Weighted clusters for the spin-1/2 Heisenberg model on a six-coordinated tetragonal net, J = (0.2, 1)

Spins 1/2 sit on an infinite six-coordinated tetragonal net. Its 3D cell has two sites (A1, A2), and A1(1,0,0) is A1 shifted by (1,0,0) cells. Each cell's six bonds form two symmetry classes:
class 1, J₁ = 0.2: A1–A1(1,0,0), A2–A2(0,1,0) (making chains)
class 2, J₂ = 1: A1–A2, A1–A2(0,1,−1), A1–A2(2,1,0), A1–A2(1,−1,−1) (making separate nets)
H = Σ J Sᵢ·Sⱼ counts each bond once, with ħ = 1. Bound the ground-state energy per site, e.

Bounds are rounded outwards (lower ones down, upper ones up), and a tiny safety margin can shift even round values. Unless stated otherwise, gaps and percentages come from the printed numbers.

Let c₁, c₂ be the means of ⟨S·S⟩ over each class. Then e = 0.2 c₁ + 2c₂. Adding angular momenta shows 4c₂ ≥ −3/2 on a four-arm star (A1, A2, A2(0,1,−1), A2(2,1,0), A2(1,−1,−1)) and 2c₁ + 4c₂ ≥ −2 on a six-arm star (A1, A2, A1(1,0,0), A1(−1,0,0), A2(0,1,−1), A2(2,1,0), A2(1,−1,−1)). Multiplying by 0.4 and 0.1 and summing gives e ≥ −0.8000.

Any state bounds e from above. These repeat a unit along the given cell vectors, perhaps with commuting or disjoint gates on top, so that interval arithmetic can evaluate them on the infinite lattice.
optimized unit | repeated by | e ≤
20 unentangled spins | (3,−1,0) (1,2,1) (0,1,−1) | −0.5132
20 spins with 60 commuting gates exp(−iθSᶻSᶻ), one a bond, in local axes | (3,−1,0) (1,2,1) (0,1,−1) | −0.6500
one 16-site and one 4-site cluster | (3,−1,0) (1,2,1) (0,1,−1) | −0.5723
one 16-site and one 4-site cluster joined by five 4-site gates | (3,−1,0) (1,2,1) (0,1,−1) | −0.6262

For Anderson's cluster bound, spread one cell's total couplings, 0.4 for c₁ and 4 for c₂, over the matching terms in a cluster, to make an operator W. Averaged over its symmetry copies, ⟨W⟩ = 2e in the ground state, so e ≥ λ/2 for its lowest eigenvalue λ. The weights can be tuned, and other terms added with weights that cancel over equivalent places, since neither changes that average. These are five of 46 clusters tried with tuned weights, each the best trade-off of bound and simplicity in its size range, except V, picked as a weaker contrast:
I, A1 with four of its six neighbours: A1, A1(1,0,0), A1(−1,0,0), A2, A2(2,1,0)
II, a class-2 bond with six of its ten neighbours: A1, A2, A1(−1,0,0), A2(0,1,0), A2(0,−1,0), A1(1,0,0), A2(2,1,0), A2(0,1,−1)
III, A1 with its six neighbours and four further sites: A1, A1(1,0,0), A1(−1,0,0), A2, A2(2,1,0), A2(0,1,−1), A2(1,−1,−1), A2(0,0,−1), A2(1,0,−1), A2(0,−1,−1), A2(1,1,−1)
IV, A1 with its six neighbours and six further sites: A1, A1(1,0,0), A1(−1,0,0), A2, A2(2,1,0), A2(0,1,−1), A2(1,−1,−1), A2(0,0,−1), A2(1,0,−1), A2(0,−1,−1), A2(1,1,−1), A2(1,0,0), A2(1,1,0)
V, a pentagon with eight of its 20 neighbours: A1, A2, A2(0,1,0), A1(−2,0,0), A1(−1,0,0), A2(−1,0,0), A2(1,1,0), A1(0,1,0), A1(−2,−1,0), A2(0,−1,0), A2(0,2,0), A1(0,0,1), A1(−1,1,1)

The table has certified lower bounds on e, with the number of free weights in brackets. The gap is from a row's best bound to the best trial state's energy, relative to that energy's magnitude, 0.6500.
cluster | sites | bonds by class | equal weights | tuned weights | added pair terms | added four-site terms | gap | seconds
I | 5 | 2+2 | −1.0205 | none free | none free | none free | 57% | <0.1
II | 8 | 4+3 | −0.8836 | −0.8626 (5) | −0.8463 (11) | −0.8460 (20) | 30% | 0.2
III | 11 | 6+6 | −1.0290 | −0.7823 (4) | −0.7663 (9) | −0.7662 (15) | 18% | 0.5
IV | 13 | 7+8 | −0.9130 | −0.7806 (6) | −0.7632 (20) | not run | 17% | 3
V | 13 | 5+8 | −0.8933 | −0.8555 (5) | −0.8386 (18) | not run | 29% | 2
On IV, tuned weights close 50% of the gap from −0.9130 and added pair terms 6.6%. The 11 sites of III beat the 13 of V by 0.0724.

Number the sites of IV from 1 to 13. Each row's terms share its weight evenly.
for | terms | equal weight | mean in a ground state of that W | tuned weight
c₁ | 1–2, 1–3 | 4/35 | −0.014 | 0.34
c₁ | 6–8, 7–9 | 4/35 | −0.442 | 0.02
c₁ | 8–10, 9–11 | 4/35 | −0.107 | 0.02
c₁ | 12–13 | 2/35 | −0.339 | 0.02
c₂ | 1–4, 1–5 | 1 | −0.383 | 1.95
c₂ | 1–6, 1–7 | 1 | −0.361 | 1.96
c₂ | 2–11, 3–10 | 1 | −0.517 | 0.04
c₂ | 2–12, 3–13 | 1 | −0.480 | 0.05
Equal weights let c₂ be −0.517 on 2–11 but −0.361 on the equivalent 1–6. Tuning gives these two terms the weights 0.020 and 0.98, and both means become −0.373 in a mixture of the tuned W's lowest states. For total Sᶻ = 1/2, 3/2, 5/2, 7/2, 9/2, W's lowest levels are −1.5617, −1.5617, −1.5605, −1.5414, −1.5217, and no other sector goes below the least of them. With these rounded weights, interval Cholesky factorization proves W ≥ −1.5618, so e ≥ −0.7809. The table's −0.7806 comes from a separate certificate, with the weights tuned to seven decimals.

That optimum still tells apart operators that the lattice makes equivalent. Added terms equalize the sets (a), (b) and (c) in turn, each the best of up to four tried, using seven of the 14 further free weights.
set | added terms | mean just before its turn | weight
(a) | S·S on 1–10, 1–11 | 0.142 | −0.047
(a) | S·S on 2–7, 3–6 | 0.207 | 0.09
(a) | S·S on 2–13, 3–12 | −0.062 | −0.043
(b) | S·S on 4–10, 5–11 | −0.209 | −0.034
(b) | S·S on 6–13, 7–12 | −0.031 | 0.02
(b) | S·S on 8–12, 9–13 | 0.179 | 0.014
(c) | S·S on 1–8, 1–9 | 0.077 | −0.169
(c) | S·S on 1–12, 1–13 | 0.114 | −0.001
(c) | S·S on 2–5, 3–4 | 0.131 | 0.204
(c) | S·S on 2–9, 3–8 | −0.097 | −0.034
The eight earlier weights are now 0.5, −0.096, −0.001, −0.003, 2.003, 1.987, 0.001, 0.009. With this rounding, W ≥ −1.5291, so e ≥ −0.7646, a gain of 0.0163. With unrounded weights, the three steps bring 50%, 21% and 30% of the gain (101% in all, owing to rounding). The table's −0.7632 comes from a separate certificate, with all 20 free weights tuned to seven decimals.

The best lower bound is the table's entry for IV with added pair terms, whose certificate isn't printed. So −0.7632 ≤ e ≤ −0.6500, which is 0.1368 to 0.2500 below the unentangled state's −0.5132. Diagonalizing 20 sites with periods (2,1,1) (2,−2,0) (1,1,−1) gives an uncertified −0.6481, which the upper bound rules out for the infinite lattice.
uncertified mean | optimum of cluster IV | best trial state | difference × coefficient in e
c₁ | −0.0930 | −0.0598 | 0.0066
c₂ | −0.3723 | −0.3191 | 0.1064
The last column adds up to 0.1130, which differs from cluster IV's gap of 0.1132 owing to rounding.

Retuning cluster IV, without added terms, at other values of J₁ gives these bounds, beside its uncertified means:
J₁ | e ≥ | c₁ | c₂
−0.4 | −0.8302 | 0.21 | −0.37
−0.2 | −0.7895 | 0.20 | −0.37
0 | −0.7501 | −0.01 | −0.38
0.4 | −0.8170 | −0.20 | −0.37
0.6 | −0.8588 | −0.22 | −0.36
1 | −0.9566 | −0.27 | −0.34
Used as a trial state at another J₁, the original ground state has energy e + (c₁)(J₁ − 0.2), which can't be below that row's bound. Since e ≤ −0.6500, J₁ = 1 gives c₁ ≥ (−0.9566 + 0.6500)/0.8 ≥ −0.384.